Bounds on the strength of the ¹A₁ → ¹B₂ line of isobenzofuran

Isobenzofuran, C₈H₆O, has the SMILES c1ccc2cocc2c1, whose order numbers its heavy atoms. It is held planar, with these (y, z) in Å and their images under y → −y: C1 (0.72, −1.87), C3 (−1.44, −0.70), C4 (−0.73, 0.54), C5 (−1.10, 1.86), O6 (0, 2.65). Hydrogens lie on the outer bisectors, with C–H = 1.09 Å. Ĥ is the Coulomb Hamiltonian of 8 of its 10 valence π electrons (54 electrons in all are frozen) in 8 orbitals: π₂² π₃² π₄² π₅² of Hartree–Fock (RHF) in 6-31G, and the 4 virtual π combinations closest to the STO-3G space. Its rounded integrals define a finite-basis problem, not the continuum one. Energies are in mEh, with totals counted from E(RHF) = −381.095 Eh. The Fock levels are π₂ −495 (16% each on C1 and C2), π₃ −389 (19% each on C3 and C9), π₄ −358 (20% each on C1 and C2), π₅ −269 (24% each on C5 and C7), π₆ 149, π₇ 270 (23% each on C1 and C2), π₈ 301 (16% each on C3 and C9) and π₉ 463 (19% each on C4 and C8). Percentages are uncertified weights of orbitals on atoms and, below, of vectors in excitations i → a of the RHF determinant (only the largest are listed). The active orbitals are then relaxed to minimize the mean energy of the two states below (CASSCF), and keep their names.

ψ₀ is the lowest of 900 ¹A₁ states and ψ₁ the lowest of 864 ¹B₂ states (in C₂v), ω above it. Bound T = |⟨ψ₁|Σy|ψ₀⟩|, with the sum over electrons, in bohr, and this component's oscillator strength f = ⅔ωT² (ω in Eh), given sharp floors under the next level of each symmetry. The trial pairs φ₀, φ₁ start from the determinant with RHF's occupations and its best combination of single excitations (rank 0/1), and are improved by the Ritz method in their Krylov spaces. Bounds are rounded outwards. Widths are taken from the printed bounds; other table entries, intermediate steps and diagnostics use unrounded values.

As an exception, the bounds on f come from the printed ones on T and ω. The sines s₀ and s₁ and the margin e are rounded up, and the percentage after “at least” down.

ψ₁ is 40% π₅ → π₆, 15% π₅ → π₈ and 13% π₃ → π₆. The second levels, rounded down and proved by untimed Cholesky factorizations, are β = 86 for ¹A₁ (32% π₄ → π₆) and 140 for ¹B₂ (45% π₅ → π₆). Filling the highest eigenvalues of y in these orbitals, 2.8, 1.89, 1.41 and 1.25, with 8 electrons gives ‖Σy‖ ≤ 14.7.

A trial state with mean energy E and spread σ is within an angle tan θ ≤ σ/(β − E) of its target; call the resulting sines s₀ and s₁. Let t = |⟨φ₁|Σy|φ₀⟩|, and let Δ_j = √(‖Σy φ_j‖² − t²) be the size of whatever else the operator makes of φ_j. Splitting each ψ along and across its φ, Cauchy–Schwarz puts T within e = s₁Δ₀ + s₀Δ₁ + s₀s₁‖Σy‖ of t cos θ₀ cos θ₁.

At Krylov 24, tan θ₀ ≤ 0.002135/(86 + 100.0912) and tan θ₁ ≤ 0.4501/(140 − 118.7710), so s₀ = 1.15×10⁻⁵ and s₁ = 0.0212. There t = 0.6969, Δ₀ = 2.16 (38% π₃ → π₈ and 18% π₅ → π₆) and Δ₁ = 2.66 (22% π₅² → π₆² and 12% π₅ → π₉). So e = 0.0212×2.16 + 1.15×10⁻⁵×2.66 + 1.15×10⁻⁵×0.0212×14.7 ≈ 0.0459, and T lies between 0.9998×0.6969 − e and 0.6969 + e, in [0.650, 0.743]. Temple's corrections σ²/(β − E) are 0 and 0.00954, which put ω in [218.852, 218.863] about E₁ − E₀ = 218.8622.
trial pair | dimensions | ms | t | Δ₀ | Δ₁ | s₀ | s₁ | T | ω | f
rank 0/1 | 1/8 | 0.3 | 1.755 | 2.37 | 3.41 | no bound, as E > β | – | – | – | –
Krylov 2 | 2/2 | 2 | 1.530 | 2.05 | 3.16 | no bound, as E > β | – | – | – | –
Krylov 4 | 4/4 | 3 | 1.290 | 1.93 | 3.12 | 0.215 | 0.971 | [0, 6.9] | [61, 237] | [0, 7.6]
Krylov 6 | 6/6 | 4 | 1.188 | 1.95 | 3.14 | 0.0817 | 0.899 | [0, 4.3] | [173, 229] | [0, 2.9]
Krylov 8 | 8/8 | 6 | 1.115 | 1.98 | 3.17 | 0.0353 | 0.846 | [0, 3.4] | [189, 226] | [0, 1.8]
Krylov 12 | 12/12 | 8 | 0.8520 | 2.11 | 2.83 | 0.00411 | 0.841 | [0, 2.7] | [174, 221] | [0, 1.1]
Krylov 16 | 16/16 | 11 | 0.7156 | 2.16 | 2.67 | 0.000908 | 0.318 | [0, 1.5] | [216.5, 219.0] | [0, 0.33]
Krylov 24 | 24/24 | 16 | 0.6969 | 2.16 | 2.66 | 1.15×10⁻⁵ | 0.0212 | [0.650, 0.743] | [218.852, 218.863] | [0.061, 0.081]

At Krylov 24, 99.9% of e comes from the upper state's angle alone; the upper state is 21 below its β, and the lower one 186. T's interval, of first order in the errors, is 13% of its middle wide, while ω's, of second order, is 0.0050%. This space has no diffuse or outer correlating orbitals, so the real line can lie far from the model's. The starting pair gives f = 0.411, at least 407% too high.